The terms of spin 3/2 of h¹⁷ with Coulomb repulsion in a trap: a test of Hund's first rule by pair counting

17 electrons occupy the 22 states of one l = 5 shell, without spin–orbit coupling. With n_λ the number of pairs of orbital angular momentum λ,
H = 100 n₀ + 45 n₁ + 33 n₂ + 9 n₃ + 3 n₄ − 12 n₅ − 12 n₆ − 21 n₇ − 12 n₈ − 16 n₉ + 29 n₁₀,
scaled and rounded from Coulomb repulsion between nodeless oscillator orbitals, less its monopole part. Bound E, the lowest of the 194 terms of spin 3/2, and compare it with the term that Hund's rules pick.

Bounds are rounded outwards (lower ones down, upper ones up), the certificate's collected terms down, and the distance to Hund's term up. Gaps and percentages come from the printed numbers.

Hund's term ⁶U occurs once and contains the determinant with m = 5, …, −5 up and m = 5, 4, 3, 2, 1, 0 down. That has n₀ = 6/11, n₁ = 54/11, n₂ = 30/11, n₃ ≈ 11.86, n₄ = 54/11, n₅ = 58/3, n₆ = 78/11, n₇ ≈ 27.43, n₈ = 102/11, n₉ ≈ 36.46 and n₁₀ = 126/11, so, from the unrounded numbers, E(⁶U) ≈ −768.73. Likewise m = 5, 4, 3, 2, 1, 0, −1, −2, −3, −4 up and m = 5, 4, 3, 2, 1, 0, −1 down is a ⁴Y state with n₀ = 6/11, n₁ = 54/11, n₂ = 30/11, n₃ = 126/11, n₄ = 54/11, n₅ = 241/13, n₆ = 78/11, n₇ ≈ 26.39, n₈ ≈ 9.93, n₉ ≈ 36.21 and n₁₀ ≈ 13.30, so, from the unrounded numbers, E ≤ −691.3.

Minimizing ⟨H⟩ over mean n_λ ≥ 0, under conditions that every state obeys, bounds E from below. Of the 136 pairs, spin 3/2 makes Y = n₁ + n₃ + n₅ + n₇ + n₉ = S(S + 1)/2 + 3·17·15/8 = 195/2 triplets. So E ≥ −2509.5, at n₆ = 77/2 and n₇ = 195/2. The squares of the charge and spin multipoles of rank k ≤ 10 can't be negative: G_k = 17 + 2 Σ R_k n_λ ≥ 0 and G′_k = 51 + 2 (Σ_(λ odd) − 3 Σ_(λ even)) R_k n_λ ≥ 0, with the 6j symbol R_k = 11(−1)^λ{5 5 λ; 5 5 k}. The five holes form pairs too. In a channel of w = 2λ + 1 (singlet) or 3(2λ + 1) (triplet) states, reordering the operators counts h_λ = n_λ + w(1 − 2·17/22) ≥ 0 of them, so n₀ ≥ 6/11, n₁ ≥ 54/11, n₂ ≥ 30/11, n₃ ≥ 126/11, n₄ ≥ 54/11, n₅ ≥ 18, n₆ ≥ 78/11, n₇ ≥ 270/11, n₈ ≥ 102/11, n₉ ≥ 342/11 and n₁₀ ≥ 126/11. With v particles unpaired (the seniority), the quasi-spin Casimir gives n₀ = (17 − v)(7 − v)/44. The levels divide into 13 with v = 3 and 181 with v = 5, so n₀ ≤ 14/11.

Each step imposes the violated condition that raises the bound most. Only the closest runners-up are named, and bounds come from the unrounded minima.
1. G₂ = 17 + (390 n₀ + 351 n₁ + 277 n₂ + 176 n₃ + 60 n₄ − 55 n₅ − 149 n₆ − 198 n₇ − 174 n₈ − 45 n₉ + 225 n₁₀)/195 is −111 there. Imposing G₂ ≥ 0 gives E ≥ −1533.4, at n₄ = 619/19, n₆ = 225/38 and n₉ = 195/2. In its place, n₁₀ ≥ 126/11 would give −2039.9, n₃ ≥ 126/11 would give −2165.9 and n₁ ≥ 54/11 would give −2185.5.
2. G₄ = 17 + (234 n₀ + 156 n₁ + 36 n₂ − 69 n₃ − 107 n₄ − 60 n₅ + 36 n₆ + 96 n₇ + 36 n₈ − 108 n₉ + 36 n₁₀)/117 is −101 there. Imposing G₄ ≥ 0 gives E ≥ −934.6, at n₃ ≈ 48.65, n₆ = 77/2, n₇ ≈ 25.77 and n₉ ≈ 23.08. In its place, n₇ ≥ 270/11 would give −1282.4, G′₃ (which was −110) would give −1348.9 and n₁₀ ≥ 126/11 would give −1371.2.
3. G₆ = 17 + (13260 n₀ + 3978 n₁ − 5066 n₂ − 5032 n₃ + 2040 n₄ + 5015 n₅ − 1271 n₆ − 4878 n₇ + 4614 n₈ − 1665 n₉ + 225 n₁₀)/6630 is −52.1 there. Imposing G₆ ≥ 0 gives E ≥ −822.5, at n₁ ≈ 2.01, n₃ ≈ 39.67, n₅ ≈ 40.44, n₆ = 77/2 and n₇ ≈ 15.37. In its place, n₅ ≥ 18 would give −890.0.
4. Imposing n₀ ≥ 6/11 gives E ≥ −802.6, at n₀ = 6/11, n₁ ≈ 1.20, n₃ ≈ 40.10, n₅ ≈ 40.37, n₆ = 835/22 and n₇ ≈ 15.82. In its place, n₈ ≥ 102/11 would give −815.8.
5. Imposing n₈ ≥ 102/11 gives E ≥ −795.9, at n₀ = 6/11, n₁ ≈ 0.154, n₃ ≈ 43.99, n₅ ≈ 35.86, n₆ = 631/22, n₇ ≈ 17.50 and n₈ = 102/11. In its place, G₁ (which was −116) would give −796.0.
6. G₁ = 17 − (30 n₀ + 29 n₁ + 27 n₂ + 24 n₃ + 20 n₄ + 15 n₅ + 9 n₆ + 2 n₇ − 6 n₈ − 15 n₉ − 25 n₁₀)/15 is −106 there. Imposing G₁ ≥ 0 gives E ≥ −789.6, at n₀ = 6/11, n₃ ≈ 22.22, n₅ ≈ 24.87, n₆ ≈ 13.11, n₇ ≈ 24.44, n₈ = 102/11, n₉ ≈ 25.97 and n₁₀ ≈ 15.57. In its place, G₉ (which was −39) would give −790.2.
7. Imposing n₄ ≥ 54/11 gives E ≥ −788.4, at n₀ = 6/11, n₃ ≈ 20.23, n₄ = 54/11, n₅ ≈ 23.41, n₆ ≈ 8.10, n₇ ≈ 28.61, n₈ = 102/11, n₉ ≈ 25.25 and n₁₀ ≈ 15.67. In its place, G₉ (which was −17) would give −788.5.
8. Imposing n₂ ≥ 30/11 gives E ≥ −787.5, at n₀ = 6/11, n₂ = 30/11, n₃ ≈ 17.31, n₄ = 54/11, n₅ ≈ 23.97, n₆ ≈ 6.57, n₇ ≈ 29.04, n₈ = 102/11, n₉ ≈ 27.18 and n₁₀ ≈ 14.48. In its place, n₁ ≥ 54/11 would give −787.5.
9. Imposing n₁ ≥ 54/11 gives E ≥ −786.6, at n₀ = 6/11, n₁ = 54/11, n₂ = 30/11, n₃ ≈ 14.14, n₄ = 54/11, n₅ ≈ 17.37, n₆ ≈ 11.78, n₇ ≈ 24.84, n₈ = 102/11, n₉ ≈ 36.25 and n₁₀ ≈ 9.27. In its place, G₉ (which was −9.2) would give −786.8.
10. Imposing n₅ ≥ 18 gives E ≥ −785.5, at n₀ = 6/11, n₁ = 54/11, n₂ ≈ 5.84, n₃ ≈ 10.81, n₄ = 54/11, n₅ = 18, n₆ ≈ 10.03, n₇ ≈ 25.33, n₈ = 102/11, n₉ ≈ 38.45 and n₁₀ ≈ 7.90. In its place, n₁₀ ≥ 126/11 would give −785.7.
11. Imposing n₁₀ ≥ 126/11 gives E ≥ −780.2, at n₀ = 6/11, n₁ = 54/11, n₂ = 30/11, n₃ ≈ 10.80, n₄ = 54/11, n₅ = 18, n₆ = 211/22, n₇ ≈ 25.33, n₈ = 102/11, n₉ ≈ 38.46 and n₁₀ = 126/11. In its place, G₅ (which was −1.5) would give −784.9.
12. Imposing n₃ ≥ 126/11 gives E ≥ −768.5, at n₀ = 6/11, n₁ = 54/11, n₂ = 30/11, n₃ = 126/11, n₄ = 54/11, n₅ = 18, n₆ = 211/22, n₇ ≈ 26.2775, n₈ = 102/11, n₉ ≈ 36.8589 and n₁₀ = 126/11. In its place, G₅ (which was −1.7) would give −778.8.
13. G₅ = 17 − (156 n₀ + 78 n₁ − 22 n₂ − 72 n₃ − 40 n₄ + 33 n₅ + 59 n₆ − 6 n₇ − 66 n₈ + 45 n₉ − 9 n₁₀)/78 is −0.0855 there. Imposing G₅ ≥ 0 gives E ≥ −768.5, at n₀ = 6/11, n₁ = 54/11, n₂ = 30/11, n₃ = 126/11, n₄ = 54/11, n₅ = 18, n₆ ≈ 9.53, n₇ ≈ 26.27, n₈ ≈ 9.33, n₉ ≈ 36.87 and n₁₀ = 126/11.
Now all 32 hold. For a certificate, subtract the conditions with rounded multipliers, collect terms, and give all 136 pairs the lowest coefficient:
H ≥ H − 6.8277 G₂ − 93.807 h₀ − 6.9888 h₄ − 29.517 h₂ − 47.366 h₁ − 4.2661 h₅ − 27.429 h₁₀ − 16.443 h₃ − 0.54622 G₅ + 7.7395 (Y − 195/2)
≥ 97.8667 − 6.3700 n₀ − 6.3702 n₁ − 6.3699 n₂ − 6.3702 n₃ − 6.3698 n₄ − 6.3698 n₅ − 6.3698 n₆ − 6.3698 n₇ − 6.3698 n₈ − 6.3698 n₉ − 6.3702 n₁₀
≥ 97.8667 − 136·6.3702 ≥ −768.5.

The best S = 3/2 vector in 226 determinants, with n_λ ≈ 0.55, 4.91, 2.88, 11.69, 5.44, 18.76, 7.99, 26.52, 10.16, 35.63, 11.47, gives E ≤ −745.1. Its excess of 23.4 over −768.5 comes from the certificate's terms (multiplier times value in the unrounded state), led by 6.8277·0.863 for G₂ (25%), 29.517·0.152 for h₂ (19%), 16.443·0.232 for h₃ (16%), 6.9888·0.535 for h₄ (16%) and 4.2661·0.757 for h₅ (14%). The linear program (9 ms) leaves a gap of 99% of 23.7, that vector's distance to ⁶U. For O cubic in the fermion operators, O†O + OO† ≥ 0 has no three-body part. These T1 and T2 conditions (0.2 s) raise the bound to −758.1 (gap 55%).
So 10.6 ≤ E − E(⁶U) ≤ 23.7, with the lower bound from the run with T1 and T2, whose own certificate isn't printed. The terms of spin 3/2 obey Hund's first rule, as is proved from step 12 on.

Lower and upper bounds on the lowest term of each spin, measured from ⁶U:
S | how many | linear program | + T1, T2 | at most
5/2 | 32 | −16.7 | −7.6 | 0.0
3/2 | 194 | 0.2 | 10.6 | 23.7
1/2 | 313 | 11.8 | 24.3 | 40.4
The ground state has S = 5/2, and a change of spin costs at least 10.6.